A particle in a wavy disc with the harmonics 4 and 6

A hard wall follows (0.8ρ cos t, ρ sin t), with ρ = 1 − 0.1 cos 4t − 0.05 cos 6t. Bound the lowest eigenvalue λ of the continuum −∇² inside.

Bounds, including those on the sums u and v, are rounded outwards (lower ones down, upper ones up). Percentages come from the printed bounds.

The area is 0.805π, so Faber–Krahn gives λ ≥ 7.184. In polar coordinates, these two sums solve −∇²ψ = k²ψ exactly, for k = 2.71 and 2.88:

u = J₀(2.71r) − 0.45 J₂(2.71r) cos 2θ − 2.3 J₄(2.71r) cos 4θ − 15 J₆(2.71r) cos 6θ
v = J₀(2.88r) − 0.54 J₂(2.88r) cos 2θ − 1.8 J₄(2.88r) cos 4θ − 9.2 J₆(2.88r) cos 6θ

Along the part of the wall that symmetry doesn't repeat, with each term rounded to three decimals and left out if that gives zero:

t | r, θ | u on the wall | v on the wall
0° | 0.680, 0.0° | 0.315 − 0.142 − 0.058 − 0.011 = 0.104 | 0.248 − 0.185 − 0.057 − 0.010 = −0.004
7.5° | 0.706, 9.3° | 0.274 − 0.142 − 0.053 − 0.008 = 0.071 | 0.205 − 0.184 − 0.052 − 0.007 = −0.038
15° | 0.774, 18.5° | 0.168 − 0.134 − 0.025 + 0.009 = 0.018 | 0.094 − 0.173 − 0.025 + 0.007 = −0.097
22.5° | 0.862, 27.4° | 0.037 − 0.109 + 0.045 + 0.042 = 0.015 | −0.039 − 0.138 + 0.043 + 0.036 = −0.098
30° | 0.940, 35.8° | −0.071 − 0.064 + 0.145 + 0.058 = 0.068 | −0.145 − 0.080 + 0.138 + 0.049 = −0.038
37.5° | 0.987, 43.8° | −0.131 − 0.009 + 0.211 + 0.011 = 0.082 | −0.202 − 0.011 + 0.200 + 0.010 = −0.003
45° | 0.996, 51.3° | −0.142 + 0.046 + 0.197 − 0.060 = 0.041 | −0.212 + 0.057 + 0.187 − 0.051 = −0.019
52.5° | 0.979, 58.5° | −0.121 + 0.095 + 0.122 − 0.087 = 0.009 | −0.193 + 0.117 + 0.116 − 0.074 = −0.034
60° | 0.954, 65.2° | −0.090 + 0.133 + 0.030 − 0.065 = 0.008 | −0.163 + 0.166 + 0.029 − 0.056 = −0.024
67.5° | 0.939, 71.7° | −0.070 + 0.163 − 0.052 − 0.024 = 0.017 | −0.144 + 0.204 − 0.049 − 0.020 = −0.009
75° | 0.938, 77.9° | −0.070 + 0.185 − 0.119 + 0.021 = 0.017 | −0.144 + 0.231 − 0.114 + 0.018 = −0.009
82.5° | 0.946, 84.0° | −0.079 + 0.200 − 0.168 + 0.059 = 0.012 | −0.153 + 0.249 − 0.161 + 0.050 = −0.015
90° | 0.950, 90.0° | −0.085 + 0.205 − 0.187 + 0.075 = 0.008 | −0.158 + 0.255 − 0.178 + 0.064 = −0.017

A fine grid with a bound on the second derivative proves u ≥ 0.0052 and v ≤ −0.0022 on the whole wall. As v(0) = 1, a nodal domain of v lies inside, so λ ≤ 2.88² = 8.2944. If u were negative somewhere inside, that nodal domain would have the level 2.71², and so by Faber–Krahn an area of at least 0.7874π. For r ≤ 0.15, |Jₘ(x)| ≤ (x/2)ᵐ/m! gives u ≥ J₀(0.4065) − 0.010 > 0. The remaining area 0.7825π is too small. So u is positive, and by Barta λ ≥ 2.71² = 7.3441. Linear programs for the coefficients, which must leave a margin for the gaps in the grid, give:

highest order | lower | upper | gap/upper | time
0 | 5.8 | 12.6 | 54% | 0.1 s
2 | 5.89 | 9.40 | 37% | 0.2 s
4 | 6.94 | 8.59 | 19% | 0.2 s
8 | 7.44 | 8.20 | 9.3% | 0.3 s
14 | 7.68 | 7.94 | 3.3% | 0.6 s
22 | 7.759 | 7.860 | 1.3% | 0.9 s
34 | 7.774 | 7.844 | 0.89% | 1.4 s

The best lower bound, 7.774, beats Faber–Krahn by 8.2%.